Handy–Bessis bounds for the potential 1/r⁶ − 5/r (three dimensions, ℓ = 0)

A particle in three dimensions has H = ½p² + V(r), with V = 1/r⁶ − 5/r and ħ = m = 1. Its angular momentum is ℓ = 0. The continuous spectrum starts at 0. Bound the lowest level of this sector, E₀.

Bounds, including derived ones, are rounded outwards (lower ones down, upper ones up). Widths and widening factors come from the printed numbers.

The reduced radial function u obeys −0.5u″ + Uu = Eu, with U = V, and vanishes at the origin faster than any power. The lowest state has no node, so μₜ = ∫rᵗu dr are the moments of a positive measure. For a test function h, (H − E)h = R with
  R = −0.5h″ + (−5r⁻¹ + r⁻⁶ − E)h.
At E = E₀, ∫Ru dr = 0. Taking h = rᵗ for any integer t gives
  −Eμₜ − 5μₜ₋₁ − 0.5t(t − 1)μₜ₋₂ + μₜ₋₆ = 0
With μ₀ = 1, in terms of E, μ₁, μ₋₁, μ₋₂, μ₋₃ and μ₋₄,
  μ₋₆ = E + 5μ₋₁
  μ₋₇ = Eμ₋₁ + 5μ₋₂ + μ₋₃
  μ₋₅ = 5 + Eμ₁
  μ₋₈ = Eμ₋₂ + 5μ₋₃ + 3μ₋₄

Their Hankel matrix must be positive, also when weighted by r. Where that fails, some h has R > 0, which the integral above forbids at E₀. At E = −2.5,
  h = r⁵ − 17r⁴ + 113r³ − 360r² + 546r − 318.6 + 64r⁻¹
  h″ = 20r³ − 204r² + 678r − 720 + 128r⁻³
  R = 2.5r⁵ − 47.5r⁴ + 357.5r³ − 1363r² + 2826r − 3166.5 + 1754r⁻¹ − 337r⁻² + 49r⁻³ − 360r⁻⁴ + 546r⁻⁵ − 318.6r⁻⁶ + 64r⁻⁷
R is positive for r > 0, with minimum 0.16 at r ≈ 1.27. As h > 0 too, the local energy E + R/h exceeds E, and E₀ > −2.5 (Barta).
At E = −2.2,
  h = r⁶ − 23r⁵ + 220r⁴ − 1115r³ + 3170r² − 4887r + 3656.6 − 1299r⁻¹ + 180r⁻²
  h″ = 30r⁴ − 460r³ + 2640r² − 6690r + 6340 − 2598r⁻³ + 1080r⁻⁴
  R = 2.2r⁶ − 55.6r⁵ + 584r⁴ − 3323r³ + 11229r² − 23256.4r + 29310.52 − 21163.8r⁻¹ + 7111r⁻² − 716r⁻³ + 2630r⁻⁴ − 4887r⁻⁵ + 3656.6r⁻⁶ − 1299r⁻⁷ + 180r⁻⁸
R is positive for r > 0, with minimum 0.19 at r ≈ 1.81. Here h changes sign at r ≈ 0.509 and 3.61. Kept only where h < 0, so that hR < 0, the test function is a trial state of energy below E, so E₀ < −2.2.
The table has the best bounds found as more moments are used, each with an exactly checked h. Diagonalization guides the search for E. The interval's width is relative to the first excitation energy in this sector, E₁ − E₀ ≈ 1.17.

moments | matrix size | E₀ | width | seconds
r⁻⁴ to r² | 4 | ≥ −5.02 | — | 0.02
r⁻⁵ to r³ | 5 | ≥ −3.40 | — | 0.02
r⁻⁶ to r⁴ | 6 | ≥ −3.40 | — | 0.03
r⁻⁷ to r⁵ | 7 | [−2.47, −1.01] | 1.2 | 0.06
r⁻⁸ to r⁶ | 8 | [−2.47, −2.21] | 0.22 | 0.05
r⁻⁹ to r⁷ | 9 | [−2.291, −2.21] | 0.069 | 0.08
r⁻¹¹ to r⁹ | 11 | [−2.2766, −2.2724] | 0.0036 | 0.09
r⁻¹³ to r¹¹ | 13 | [−2.27592, −2.2750] | 7.9×10⁻⁴ | 0.1
r⁻¹⁵ to r¹³ | 15 | [−2.275654, −2.27553] | 1.1×10⁻⁴ | 0.2
r⁻¹⁷ to r¹⁵ | 17 | [−2.2756304, −2.275620] | 8.9×10⁻⁶ | 0.3
r⁻²¹ to r¹⁹ | 21 | [−2.27562623, −2.27562591] | 2.7×10⁻⁷ | 0.5

With moments from r⁻⁹ to r⁷: leaving out the matrix weighted by r widens the interval to [−2.58, −2.21], by a factor of 4.6.

E₀ is concave in the coefficient of r⁻¹ in V, with slope ⟨r⁻¹⟩. The same method gives E₀ ≥ −2.3403737 at −5.1 and E₀ ≥ −2.2113465 at −4.9. The chords to E₀ ≤ −2.27562591 at −5 put ⟨r⁻¹⟩ in [0.6427, 0.6475], and diagonalization gives 0.6451.

Let E* be the lowest level for ℓ = 1. With test functions h,
  R = −0.5h″ + (−5r⁻¹ + r⁻² + r⁻⁶ − E)h
  −Eμₜ − 5μₜ₋₁ − 0.5(t + 1)(t − 2)μₜ₋₂ + μₜ₋₆ = 0
  μ₋₆ = E + 5μ₋₁ − μ₋₂
  μ₋₇ = Eμ₋₁ + 5μ₋₂
  μ₋₅ = 5 + Eμ₁ − μ₋₁
At E = −2.05,
  h = r⁵ − 20r⁴ + 160r³ − 610r² + 1080r − 684 + 146r⁻¹
  h″ = 20r³ − 240r² + 960r − 1220 + 292r⁻³
  R = 2.05r⁵ − 46r⁴ + 419r³ − 1950.5r² + 4944r − 6802.2 + 4800.3r⁻¹ − 1434r⁻² + 160r⁻³ − 610r⁻⁴ + 1080r⁻⁵ − 684r⁻⁶ + 146r⁻⁷
R is positive for r > 0, with minimum 0.76 at r ≈ 1.36. Also h > 0, so E* > −2.05.
Moments from r⁻²¹ to r¹⁹ put E* in [−1.85660207, −1.85660168], and E* − E₀ in [0.41902384, 0.41902455].